Hydrogen in a hard sphere with a cubic field

In atomic units and without spin, H = ½p² − 1/r + 0.4(x⁴ + y⁴ + z⁴ − 3x²y² − 3y²z² − 3z²x²) in the continuum ball r < 2, with ψ = 0 at its wall. Enclose E, the lowest level with L_z ≡ 0 mod 4, odd parity in y and even parity in z. Levels are counted within that sector.

Bounds are rounded outwards (lower ones and floors down, upper ones up). Gaps come from the printed numbers.

Split off U = 0.4(x⁴ + y⁴ + z⁴ − 3x²y² − 3y²z² − 3z²x²), which is at least −64/15 in the ball. The rest separates, and local energies bound its first levels:
level | orbital (m) | at least | with U = −64/15
1 | 5g (4) | 7.646 | 3.379
2 | 7i (4) | 13.139 | 8.872
3 | 6g (4) | 16.252 | 11.985
4 | 9l (4) | 19.803 | 15.536

Try f = r⁴(2 − r)Y(4, 4), where Y(ℓ, m) are normalized spherical harmonics with Condon–Shortley signs, taken real and going as sin mφ.
  (x⁴ + y⁴ + z⁴ − 3x²y² − 3y²z² − 3z²x²)Y(4, 4) = r⁴[(0.12587)Y(4, 4) − (4√65/143)Y(6, 4) + (5√17017/2431)Y(8, 8) + (0.088048)Y(8, 4)], and ⟨r⁴⟩ = 572/85.
With ⟨½p²⟩ = 39/4 and ⟨1/r⟩ = 13/20, E ≤ 9.75 − 0.65 + 144/425 ≤ 9.439, and the variance is 57.49. Temple's bound E ≥ ⟨H⟩ − variance/(ρ − ⟨H⟩) needs a floor ρ under level 2 but above ⟨H⟩, and 8.872 is too low.

To raise it, replace U by sU − (64/15)(1 − s), so that every level rises with s. A floor ρ for one level then stays valid at larger s. There, each negative root of (H − ρ)v = μ(H − ρ)²v in a basis gives a floor ρ + 1/μ for one of the levels below (Lehmann). With 100 polynomials, and each s chosen beforehand from their Ritz values:
s | floor used | new floors, from level 1 | seconds, given the matrices
0.75 | 15.536 for level 4 | 6.717, 11.761, 15.300 | 0.01
1 | 15.300 for level 3 | 7.811, 12.718 | 0.006
With ρ = 12.718 as the floor for level 2, the single function f gives E ≥ 9.4388 − 57.49/3.279 ≥ −9. Two orthogonal functions, each normalized, do better:
function | row of H | row of H² | coefficient
r⁴(2 − r)Y(4, 4) | 9.4388, 4.6357 | 146.582, 280.066 | 50
r⁴(2 − r)(r − 11/7)Y(4, 4) | 4.6357, 21.9255 | 280.066, 1018.049 | −14
That mixture has ⟨H⟩ ≈ 21404.418/2696 ≈ 7.9393, ⟨H²⟩ ≈ 173900.204/2696 ≈ 64.503 and variance 1.47, so 7.63 ≤ E ≤ 7.94.

Lehmann's lower bound is Temple's for the best mixture. Here it and Ritz's upper bound use polynomials in r, x, y and z that vanish at the wall, and Δ ≈ 4.91 is the distance to level 2.
degree | functions | Lehmann from 8.872 | Lehmann from 12.718 | Ritz | gap/Δ | seconds, given the matrices
5 | 1 | no bound | −9 | 10 | 3.9 | 0.004
6 | 2 | 6.3 | 7.63 | 7.91 | 0.057 | 0.004
7 | 4 | 7.21 | 7.74 | 7.86 | 0.024 | 0.004
8 | 6 | 7.49 | 7.765 | 7.839 | 0.015 | 0.005
9 | 10 | 7.57 | 7.779 | 7.822 | 0.0088 | 0.005
11 | 20 | 7.8059 | 7.81131 | 7.81190 | 1.2e-4 | 0.005
13 | 35 | 7.8107 | 7.81157 | 7.81176 | 3.9e-5 | 0.005
15 | 56 | 7.811721 | 7.8117318 | 7.8117343 | 5.1e-7 | 0.009

The best function has ⟨x⁴ + y⁴ + z⁴ − 3x²y² − 3y²z² − 3z²x²⟩ ≈ 0.226 (f has 0.847), and its largest weights are 0.9894 on Y(4, 4), 0.0085 on Y(6, 4), 0.0019 on Y(8, 8), 1.8e-4 on Y(8, 4) and 1.2e-5 on Y(10, 8) (uncertified).

Scaling the applied field:
factor | steps in s | level 2's floor before | after | lower | upper
0.1 | 0 | 12.712 | 12.712 | 7.66986 | 7.66987
0.3 | 1 | 11.859 | 13.018 | 7.71180 | 7.71181
0.7 | 1 | 10.152 | 12.849 | 7.77787 | 7.77788
1 | 2 | 8.872 | 12.718 | 7.81173 | 7.81174
1.3 | 2 | 7.592 | 12.585 | 7.83195 | 7.83196